Kerr modes with hopping on an infinite sawtooth chain

The a are boson annihilation operators, with no limit on the numbers n = a†a. H is the sum of h over all shifts of the site numbers by multiples of 2. Enclose the ground-state energy per cell, e₀, for
  (a) h = −2a₁†a₁ − 2a₂†a₂ + 3a₁†²a₁² + 2a₂†²a₂² − (2a₂†a₁ + 4a₃†a₁ + 12a₁² + 3a₃†a₂ + 2a₂² + h.c.)
  (b) h = −8a₂†a₂ + a₁†²a₁² + a₂†²a₂² − (6a₂†a₁ + a₃†a₁ + 4a₁² + a₃†a₂ + 6a₂² + h.c.)
  (c) h = −2a₁†a₁ − 2a₂†a₂ + 2a₁†²a₁² + 2a₂†²a₂² − (a₂†a₁ + 6a₃†a₁ + 3a₁² + 6a₃†a₂ + 3a₂² + h.c.)
  (d) h = a₁†a₁ − 2a₂†a₂ + 3a₁†²a₁² + 3a₂†²a₂² − (3a₂†a₁ + 3a₃†a₁ + 3a₁² + a₃†a₂ + 8a₂² + h.c.)

Bounds are rounded outwards (lower ones down, upper ones up). Percentages come from the rounded numbers as printed.

(a) With |A|² = A†A, put each term that changes the n's into a square:
  (1/6)|3a₁ − 4a₂|² = (3/2)a₁†a₁ + (8/3)a₂†a₂ − (2a₂†a₁ + h.c.)
  4|a₁ − a₃|² = 4a₁†a₁ + 4a₃†a₃ − (4a₃†a₁ + h.c.)
  (1/4)|4a₂ − 3a₃|² = 4a₂†a₂ + (9/4)a₃†a₃ − (3a₃†a₂ + h.c.)
  2|−6 + a₁²|² = 72 + 2a₁†²a₁² − (12a₁² + h.c.)
  (2/3)|−3 + a₂²|² = 6 + (2/3)a₂†²a₂² − (2a₂² + h.c.)
Since a†²a² = n(n − 1), what is left, up to shifts, is −78 and a function of each whole number n:
  n₁(n₁ − 1) − (55/4)n₁ ≥ −217/4, at n₁ = 7
  (4/3)n₂(n₂ − 1) − (26/3)n₂ ≥ −56/3, at n₂ = 4
The squares are nonnegative, so adding all this gives e₀ ≥ −1811/12 ≥ −150.9167.

For an upper bound, take coherent states with α = (2.5, 2) in every cell, which replace each a and a† by its α. Then ⟨h⟩ = −2·6.25 − 2·4 + 3·39.0625 + 2·16 − 4·5 − 8·6.25 − 24·6.25 − 6·5 − 4·4 = −137.3125.

Hence −150.9167 ≤ e₀ ≤ −137.3125, a gap of 9.9% of the trial energy's depth below the vacuum (at 0).

(b) Take
  (3/10)|5a₁ − 4a₂|² = (15/2)a₁†a₁ + (24/5)a₂†a₂ − (6a₂†a₁ + h.c.)
  |a₁ − a₃|² = a₁†a₁ + a₃†a₃ − (a₃†a₁ + h.c.)
  |a₂ − a₃|² = a₂†a₂ + a₃†a₃ − (a₃†a₂ + h.c.)
  (4/9)|−9 + a₁²|² = 36 + (4/9)a₁†²a₁² − (4a₁² + h.c.)
  (1/2)|−12 + a₂²|² = 72 + (1/2)a₂†²a₂² − (6a₂² + h.c.)
What is left, up to shifts, is −108 and
  (5/9)n₁(n₁ − 1) − (21/2)n₁ ≥ −55, at n₁ = 10
  (1/2)n₂(n₂ − 1) − (69/5)n₂ ≥ −511/5, at n₂ = 14
So e₀ ≥ −1326/5 = −265.2.

For an upper bound, take coherent states with α = (3, 3.5) in every cell. Then ⟨h⟩ = −8·12.25 + 81 + 150.0625 − 12·10.5 − 2·9 − 8·9 − 2·10.5 − 12·12.25 = −250.9375.

Hence −265.2 ≤ e₀ ≤ −250.9375, a gap of 5.7% of the trial energy's depth below the vacuum (at 0).

(c) Take
  |a₁ − a₂|² = a₁†a₁ + a₂†a₂ − (a₂†a₁ + h.c.)
  6|a₁ − a₃|² = 6a₁†a₁ + 6a₃†a₃ − (6a₃†a₁ + h.c.)
  (3/10)|5a₂ − 4a₃|² = (15/2)a₂†a₂ + (24/5)a₃†a₃ − (6a₃†a₂ + h.c.)
  (1/2)|−6 + a₁²|² = 18 + (1/2)a₁†²a₁² − (3a₁² + h.c.)
  (3/4)|−4 + a₂²|² = 12 + (3/4)a₂†²a₂² − (3a₂² + h.c.)
What is left, up to shifts, is −30 and
  (3/2)n₁(n₁ − 1) − (99/5)n₁ ≥ −378/5, at n₁ = 7
  (5/4)n₂(n₂ − 1) − (21/2)n₂ ≥ −55/2, at n₂ = 5
So e₀ ≥ −1331/10 = −133.1.

For an upper bound, take coherent states with α = (2.5, 2) in every cell. Then ⟨h⟩ = −2·6.25 − 2·4 + 2·39.0625 + 2·16 − 2·5 − 12·6.25 − 6·6.25 − 12·5 − 6·4 = −116.875.

Hence −133.1 ≤ e₀ ≤ −116.875, a gap of 14% of the trial energy's depth below the vacuum (at 0).

(d) Take
  (3/20)|5a₁ − 4a₂|² = (15/4)a₁†a₁ + (12/5)a₂†a₂ − (3a₂†a₁ + h.c.)
  3|a₁ − a₃|² = 3a₁†a₁ + 3a₃†a₃ − (3a₃†a₁ + h.c.)
  |a₂ − a₃|² = a₂†a₂ + a₃†a₃ − (a₃†a₂ + h.c.)
  (3/10)|−5 + 2a₁²|² = 15/2 + (6/5)a₁†²a₁² − (3a₁² + h.c.)
  (4/7)|−7 + 2a₂²|² = 28 + (16/7)a₂†²a₂² − (8a₂² + h.c.)
What is left, up to shifts, is −71/2 and
  (9/5)n₁(n₁ − 1) − (39/4)n₁ ≥ −369/20, at n₁ = 3
  (5/7)n₂(n₂ − 1) − (27/5)n₂ ≥ −456/35, at n₂ = 4
So e₀ ≥ −9377/140 ≥ −66.9786.

For an upper bound, take coherent states with α = (1.6, 1.8) in every cell. Then ⟨h⟩ = 2.56 − 2·3.24 + 3·6.5536 + 3·10.4976 − 6·2.88 − 6·2.56 − 6·2.56 − 2·2.88 − 16·3.24 = −58.3664.

Hence −66.9786 ≤ e₀ ≤ −58.3664, a gap of 15% of the trial energy's depth below the vacuum (at 0).